Two electrons in an oblate quantum dot

Two electrons in a trap with frequencies 1, 1 and 3 have the relative Hamiltonian H = p² + ¼[x² + y² + 9z²] + λ/r on ℝ³, in oscillator units, with λ = 4. E₁ ≤ E₂ ≤ … are its singlet levels that are odd in z, with angular momentum 1 about that axis.

Bounds, including ρ, are rounded outwards (lower ones down, upper ones up). Gaps come from the printed numbers.

At λ = 0, the levels 3(i + ½) + (j + 1), with i odd and j = 1, 3, …, begin with 6.5 at (1, 1), 8.5 at (1, 3), 10.5 at (1, 5), 12.5 at (1, 7), 12.5 at (3, 1) and 14.5 at (1, 9). The tangent 4/r ≥ 6/2.56 − 2r²/2.56³ takes 0.47684 off each squared trap frequency, leaving modes 2.9194 and 0.7233. So E₁ ≥ 8.169 from 2.3438 + 1.5 × 2.9194 + 2 × 0.7233 and E₂ ≥ 9.616 from 2.3438 + 1.5 × 2.9194 + 4 × 0.7233.

Trial functions are rᵏ Y(l, m = 1) exp(−0.425r²), with θ the angle from the z axis and |l| ≤ k ≤ D. H sends rᵏ to [l(l + 1) − k(k + 1)]rᵏ⁻² + λrᵏ⁻¹ + (1.7k + 2.55)rᵏ + (−0.4725 + 2 cos²θ)rᵏ⁺², and between l = 2, 4 and 6, cos²θ has diagonal 3/7, 37/77, 27/55 and couplings √(8/147) and √(280/4719).

Levels rise with λ, and if Eₙ₊₁ ≥ ρ, a state with mean η < ρ and variance σ² proves Eₙ ≥ η − σ²/(ρ − η). So start from E₆ ≥ 14.5, and raise λ while the Ritz value of E₅ (D = 28) stays under that.
λ | Ritz values just below η | η − σ²/(ρ − η) | from here on
4 | 8.39, 10.18, 12.02, 13.89 | 14.2207 − (5.7×10⁻⁶)/(14.5 − 14.2207) | E₅ ≥ 14.22
4 | 8.39, 10.18, 12.02 | 13.8937 − 0.00013/(14.22 − 13.8937) | E₄ ≥ 13.893

At λ = 4, take ρ = 13.893. On the lowest three Ritz vectors, each negative eigenvalue μ of H − ρ against (H − ρ)² gives one of Lehmann's lower bounds ρ + 1/μ, from E₃ down. E₁'s gap is relative to its Coulomb shift 1.89.
D | functions | E₃ | E₂ | E₁ | σ² for E₁ | gap | time
4 | 4 | [9.26, 16.49] | [7.70, 12.24] | ≤ 8.768 | 2.1 | – | 9 ms
6 | 9 | [10.37, 14.47] | [8.32, 10.90] | ≤ 8.486 | 0.79 | – | 9 ms
8 | 16 | [10.52, 13.04] | [8.40, 10.42] | [6.47, 8.41] | 0.23 | 103% | 10 ms
12 | 36 | [11.41, 12.15] | [10.109, 10.192] | [8.3882, 8.3904] | 0.010 | 0.12% | 20 ms
16 | 64 | [11.950, 12.029] | [10.1743, 10.1771] | [8.389812, 8.389856] | 0.00023 | 0.0023% | 40 ms
24 | 144 | [12.02012, 12.02024] | [10.1766486, 10.1766500] | [8.389846678, 8.389846688] | 5.2×10⁻⁸ | 5.3×10⁻⁷% | 0.095 s
For E₁ alone, ρ = 9.616 would have served too. E₁'s trial state has weights 0.6463, 0.2778, 0.0634, 0.0108, 0.0015, 0.0002 in l = 2, 4, 6, 8, 10, 12, and under 0.0001 in each other l.